Energy bounds for the spin-½ Heisenberg–XX chain with bonds from the substitution A → ABAB, B → A

An infinite chain has spins Sₙ of length ½ (ħ = 1). A bond of type A adds Sₙ·Sₙ₊₁ to H, and one of type B adds 0.5 (SˣₙSˣₙ₊₁ + SʸₙSʸₙ₊₁). The letters are those of the infinite word that A → ABAB, B → A generates. Bound the ground-state energy per site, e.

Bounds are rounded outwards (lower ones down, upper ones up). Gaps come from the printed bounds.

The word begins ABABAABABAABABABABAABABA. The letter counts transform by [[2, 1], [2, 0]], with leading eigenvalue 1 + √3, so A and B have frequencies √3/3 and (3 − √3)/3. Counting longer words in the substituted ones gives theirs likewise. Share each term equally among the windows of three spins that hold it. H is the sum of the windows' operators, so e is at least the mean of their lowest levels.

bonds | frequency | operator | lowest level
AA | (−3 + 2√3)/3 | 0.5 S₁·S₂ + 0.5 S₂·S₃ | −0.5
AB | (3 − √3)/3 | 0.5 S₁·S₂ + 0.25 (Sˣ₂Sˣ₃ + Sʸ₂Sʸ₃) | −0.3906
BA | (3 − √3)/3 | 0.25 (Sˣ₁Sˣ₂ + Sʸ₁Sʸ₂) + 0.5 S₂·S₃ | −0.3906

So e ≥ −0.4076.

On four spins equal shares give −0.4138. Shares may depend on the word, if they still add up along the chain. These optimized and rounded ones do better:

bonds | frequency | operator | lowest level
AAB | (−3 + 2√3)/3 | 0.4 S₁·S₂ + 0.6 S₂·S₃ + 0.25 (Sˣ₃Sˣ₄ + Sʸ₃Sʸ₄) | −0.5847
ABA | (3 − √3)/3 | 0 | 0
BAA | (−3 + 2√3)/3 | 0.25 (Sˣ₁Sˣ₂ + Sʸ₁Sʸ₂) + 0.6 S₂·S₃ + 0.4 S₃·S₄ | −0.5847
BAB | 2 − √3 | 0.25 (Sˣ₁Sˣ₂ + Sʸ₁Sʸ₂) + S₂·S₃ + 0.25 (Sˣ₃Sˣ₄ + Sʸ₃Sʸ₄) | −0.7812

So e ≥ −0.3903.

On five spins equal shares give −0.3934. These optimized and rounded ones do better:

bonds | frequency | operator | lowest level
AABA | (−3 + 2√3)/3 | 0.35 S₁·S₂ + 0.45 S₂·S₃ + 0.2 (Sˣ₃Sˣ₄ + Sʸ₃Sʸ₄) + 0.1 S₄·S₅ | −0.5008
ABAA | (−3 + 2√3)/3 | 0.1 S₁·S₂ + 0.2 (Sˣ₂Sˣ₃ + Sʸ₂Sʸ₃) + 0.45 S₃·S₄ + 0.35 S₄·S₅ | −0.5008
ABAB | 2 − √3 | 0.1 S₁·S₂ + 0.15 (Sˣ₂Sˣ₃ + Sʸ₂Sʸ₃) + 0.4 S₃·S₄ + 0.1 (Sˣ₄Sˣ₅ + Sʸ₄Sʸ₅) | −0.3841
BAAB | (−3 + 2√3)/3 | 0.05 (Sˣ₁Sˣ₂ + Sʸ₁Sʸ₂) + 0.1 S₂·S₃ + 0.1 S₃·S₄ + 0.05 (Sˣ₄Sˣ₅ + Sʸ₄Sʸ₅) | −0.1266
BABA | 2 − √3 | 0.1 (Sˣ₁Sˣ₂ + Sʸ₁Sʸ₂) + 0.4 S₂·S₃ + 0.15 (Sˣ₃Sˣ₄ + Sʸ₃Sʸ₄) + 0.1 S₄·S₅ | −0.3841

So e ≥ −0.3804.

From above, cut the chain into blocks in symmetrized ground states, so that cut bonds average to zero. For example, open blocks have ground energies −0.750 for A, −0.250 for B, −1.185 for AAB, −1.516 for ABA and −0.873 for BAB. Optimized cuts give e ≤ −0.316 for blocks of up to 2 spins, −0.356 for 4, −0.3599 for 6, −0.3630 for 8, −0.3638 for 10, −0.3647 for 12 and −0.3650 for 14. With up to six, the main blocks are ABAA (49% of the spins), AABA (28%) and ABABA (17%). After 7 substitutions A and B become blocks of 1552 and 568 spins that tile the chain with the frequencies of A and B. On them, matrix-product states of bond dimension 16 have energies of at most −568.88 and −207.95, so the mean energy over the mean length gives e ≤ −0.3664.

In the optimized lower bounds below, each window may pass to the next any operator on their common spins, which can beat the shares printed above. A gap is the distance to −0.3664, as a fraction of |e| ≈ 0.3664.

spins | words | equal shares | gap | optimized | gap | time
3 | 3 | −0.4076 | 11% | −0.4076 | 11% | 0.1 s
4 | 4 | −0.4138 | 13% | −0.3902 | 6.5% | 0.2 s
5 | 5 | −0.3934 | 7.4% | −0.380 | 3.7% | 0.4 s
6 | 6 | −0.394 | 7.5% | −0.3700 | 0.98% | 0.9 s
7 | 7 | −0.387 | 5.6% | −0.3686 | 0.60% | 8 s

Hence −0.3686 ≤ e ≤ −0.3664. The lower bound comes from the optimized windows of seven spins in this table, by a separate certificate that is not printed.